28 spin-polarized electrons in a three-dimensional parabolic dot

N = 28 spin-polarized electrons have H = Σ½(pᵢ² + rᵢ²) + ΣV(rᵢⱼ) on ℝ³, in oscillator units, with V = 4/r for each of 378 pair distances r. This is Hooke's atom with ω = 1/16 in atomic units. E is the ground-state energy.

Bounds are rounded outwards (lower ones down, upper ones up), and the constants in the Onsager bound in the safe direction. Gaps come from the printed numbers.

Filling shells gives 1 × 1.5 + 3 × 2.5 + 6 × 3.5 + 10 × 4.5 + 8 × 5.5 = 119 for V = 0, of which 117.5 is internal. Keeping fractions x of the internal kinetic energy and y of the trap leaves 117.5√(xy).

Tangent: convexity in r² gives 1/r ≥ 3/(2 × 5.05) − r²/(2 × 5.05³). Over 378 pairs that uses 28 × 4/5.05³ = 0.86965 of the trap, so E ≥ 1.5 + 117.5√0.13035 + 2268/5.05, at least 493.03.

Pairs: give them 0.4 of the kinetic energy and 0.93 of the trap, as 0.8p²/28 + 0.93r²/56 + 4/r each. Its levels are certified to be at least 1.2553 in odd states. So E ≥ 1.5 + 117.5√(0.6 × 0.07) + 378 × 1.2553 ≥ 500.08. Giving them everything, as Hall and Post do, yields 497.96.

Onsager: centre a countercharge 28 on the centre of mass, ρ = 0, filling a ball of radius 5. Its potential is at least 42(1 − ρ²/75)/5, and its self-energy is 470.4/5. Spreading each electron in a ball of radius 5/∛28 costs at most 0.9∛28/5. As field energy is positive, ΣV + 0.89600 × ½Σρᵢ² ≥ 4 × (141.120 − 15.305) up to rounding, so E ≥ 1.5 + 117.5√0.10400 + 503.260, at least 542.65.

From above, average the C(15, 8) determinants of least quanta at internal frequency Ω. By relative quanta q, with 1/r in units of √(Ω/2π):
q | pairs | ⟨1/r⟩ | product
1 | 273/2 | 4/3 | 182.000
3 | 595/4 | 1 | 148.750
5 | 77 | 5/6 | 64.167
7 | 63/4 | 35/48 | 11.484
The sum is 406.401, so the energy is 1.5 + 58.75(Ω + 1/Ω) + 648.522√Ω, and Ω = 0.3 gives E ≤ 570.17.

Relative to the shift 570.17 − 119, the gaps are 17% for the tangent, 16% for pairs and 6.1% for Onsager, so 542.65 ≤ E ≤ 570.17.

For other N:
N | free | tangent point | tangent bound | radius | Onsager | Ω | upper
14 | 48 | 4.1 | 154.80 | 4.05 | 164.15 | 0.38 | 175.96
27 | 113.5 | 4.95 | 464.02 | 4.95 | 509.84 | 0.3 | 536.27
29 | 124.5 | 5.1 | 522.72 | 5.05 | 576.26 | 0.3 | 604.92
56 | 294 | 6.25 | 1563.91 | 6.2 | 1769.71 | 0.24 | 1831.35